The ground-state spin of Mn₁₂ as a cubane inside an eight-membered ring

Sites 1, 2, 3, 4 are Mn⁴⁺ (s = 3/2); sites 5…12 are Mn³⁺ (s = 2). H = Σ J Sᵢ·Sⱼ over 26 bonds (model values, cm⁻¹):
J = 90 on 1–5, 2–7, 3–9, 4–11
J = 40 on 1–6, 1–12, 2–6, 2–8, 3–8, 3–10, 4–10, 4–12
J = 10 on 5–6, 5–12, 6–7, 7–8, 8–9, 9–10, 10–11, 11–12
J = −5 on 1–2, 1–3, 1–4, 2–3, 2–4, 3–4
Without diagonalizing, which total spin from 0 to 22 has the least energy E(S)? M is the total Sᶻ.

Bounds, including those in the coupled state's steps, are rounded outwards (lower ones down, upper ones up). Differences and the percentage come from the printed bounds.

Lieb–Mattis fails on the loop 1–5–6–1, with its 3 antiferromagnetic bonds. A best collinear state turns 5…12 down and frustrates 5–6, 5–12, 6–7, 7–8, 8–9, 9–10, 10–11, 11–12, for an energy −2427.5 + 2×320 = −1787.5 and |M| = 10.

S(A) sums the spins on the sites A, and a ⊗ b → c gives the sizes of two spins and of their sum. In a coupled state Sᵢ acts as gᵢS(A) (projection theorem), with g = 1 at first. Joining A to B adds the energy K times the product S(A)·S(B), where K = Σ J gᵢgⱼ over the bonds between them:
  Align S(5,6) to 4: g = 1/2, inner bonds 10×4 = 40.
  Align S(8,9) to 4: g = 1/2, inner bonds 10×4 = 40.
  Align S(10,11,12) to 6: g = 1/3, inner bonds 2×10×4 = 80.
  S₁ with S(5,6), 3/2 ⊗ 4 → 5/2: product (8.75 − 3.75 − 20)/2 = −7.5, K = 90×(1/2) + 40×(1/2) = 65, energy −487.5; g scales by (3.75 − 7.5)/8.75 = −3/7 and 10/7.
  S(1,5,6) with S₇, 5/2 ⊗ 2 → 9/2: product (24.75 − 8.75 − 6)/2 = 5, K = 10×(5/7) = 50/7, energy 250/7; g scales by (8.75 + 5)/24.75 = 5/9 and 4/9.
  S₄ with S(10,11,12), 3/2 ⊗ 6 → 9/2: product (24.75 − 3.75 − 42)/2 = −10.5, K = 2×40×(1/3) + 90×(1/3) = 170/3, energy −595; g scales by (3.75 − 10.5)/24.75 = −3/11 and 14/11.
  S₃ with S(8,9), 3/2 ⊗ 4 → 5/2: product (8.75 − 3.75 − 20)/2 = −7.5, K = 40×(1/2) + 90×(1/2) = 65, energy −487.5; g scales by (3.75 − 7.5)/8.75 = −3/7 and 10/7.
  S(1,5,6,7) with S(3,8,9), 9/2 ⊗ 5/2 → 7: product (56 − 24.75 − 8.75)/2 = 11.25, K = −5×(−3/7)×(−5/21) + 10×(4/9)×(5/7) = 1175/441, energy 5875/196; g scales by (24.75 + 11.25)/56 = 9/14 and 5/14.
  S(1,3,5…9) with S₂, 7 ⊗ 3/2 → 11/2: product (35.75 − 56 − 3.75)/2 = −12, K = −2×5×(−15/98) + 2×40×(25/98) + 90×(2/7) = 2335/49, energy −28020/49; g scales by (56 − 12)/35.75 = 16/13 and −3/13.
  S(1,2,3,5…9) with S(4,10,11,12), 11/2 ⊗ 9/2 → 10: product (110 − 35.75 − 24.75)/2 = 24.75, K = −2×5×(−3/11)×(−120/637) + 2×40×(−120/637)×(14/33) − 5×(−3/11)×(−3/13) + 2×10×(200/637)×(14/33) < −4.558, energy < −112.8.
So min E ≤ 2×40 + 80 − 2×487.5 + 250/7 − 595 + 5875/196 − 28020/49 − 112.8 < −2028.9, with S = 10. A matrix-product state certifies E(10) ≤ −2161.2. Any sector with a lower bound above that is out.

Split H − 295M into solvable pieces and their symmetry images, whose minima add up to a lower bound. M′ is a piece's own M:
  −5 S₁·S₂ is least at 3/2 ⊗ 3/2 → 3: 5×(−2.25) = −11.25; likewise S₁·S₄, S₂·S₃ and S₃·S₄
  −5 S₁·S₃ is least at 3/2 ⊗ 3/2 → 3: 5×(−2.25) = −11.25; likewise S₂·S₄
  10 S₁·S₅ − 15M′ is least at 3/2 ⊗ 2 → 1/2: 10×(−4.5) − 15×(1/2) = −52.5; likewise S₂·S₇, S₃·S₉ and S₄·S₁₁
  30 S₁·S(5,6) − 105M′ is least at 3/2 ⊗ 4 → 5/2: 30×(−7.5) − 105×(5/2) = −487.5 [8 images]
  5 S(1,5,6)² − 35M′ is least at spin 5/2: 5×8.75 − 35×(5/2) = −43.75 [8 images]
Bonds in several pieces get their full J: 2×30 + 3×10 = 90 on 1–5; 30 + 10 = 40 on 1–6 (and bonds equivalent by symmetry). The pieces' fields total 2×105 + 2×35 + 15 = 295 on 1…5, 7, 9, 11; 2×105 + 2×35 = 280 on 6, 8, 10, 12. The field missing on single spins costs at most 4×15×2 = 120. Subtract the squares' s(s+1) terms, 630. The sum is −4×11.25 − 2×11.25 − 4×52.5 − 8×487.5 − 8×43.75 − 120 − 630 = −5277.5, so at M = S, E(S) ≥ −5277.5 + 295S. That reaches −2161.2 at S ≈ 10.56, and excludes S ≥ 11.

A moment bound minimizes ⟨H⟩ requiring only ⟨O†O⟩ ≥ 0 for spin polynomials O of a given degree (at degree 3, scalars and vectors on connected sites), and that S² acts as S(S+1) in the moments used. Optimality adds two facts about a sector's lowest state: ⟨[H, Sᵢ·Sⱼ×Sₖ]⟩ = 0, and ⟨[O, [H, O]]⟩ ≥ 0 for O = Σ c Sᵢ·Sⱼ. Certified bounds on E(S) (costs are for S = 10), with a dash where one wasn't run:
S | multiplets | degree 1 (13 moments, <0.1 s) ≥ | degree 2 (330, 1 s) ≥ | + optimality (330, 2 s) ≥ | + degree 3 (2624, 26 s) ≥ | trial ≤
0 | 190,860 | −2404.1 | −1968.1 | – | – | –
1 | 548,370 | −2421.9 | −1974.6 | – | – | –
2 | 838,126 | −2451.2 | −1986.1 | – | – | –
3 | 1,029,896 | −2487.5 | −2001.9 | – | – | –
4 | 1,111,696 | −2528.3 | −2021.2 | – | – | –
5 | 1,090,176 | −2571.9 | −2043.2 | – | – | –
6 | 986,792 | −2617.2 | −2066.8 | – | – | –
7 | 831,276 | −2663.3 | −2091.3 | – | – | –
8 | 654,476 | −2709.3 | −2115.9 | – | – | –
9 | 482,456 | −2754.8 | −2140.3 | −2140.0 | −2134.4 | −2132.1
10 | 333,032 | −2799.4 | −2164.1 | −2163.8 | −2161.3 | −2161.2
11 | 214,996 | −2842.8 | −1920.9 | −1917.8 | −1898.2 | −1893.9
The spins not listed are already excluded.

Degree 1 removes none; degree 2 removes S = 0 to 9. E(10) is enclosed to 0.1 cm⁻¹ (0.0046% of 2161.2). So the ground state has S = 10, as the collinear state suggests. The lowest level of another spin lies between −2134.4 + 2161.2 = 26.8 and −2132.1 + 2161.3 = 29.2 cm⁻¹ higher.

Uncertified mean ⟨Sᶻᵢ⟩ at M = S = 10 in the last relaxation (trial state in brackets): −1.20 (−1.20) on {1,2,3,4}, 1.78 (1.78) on {5,7,9,11}, 1.92 (1.92) on {6,8,10,12}.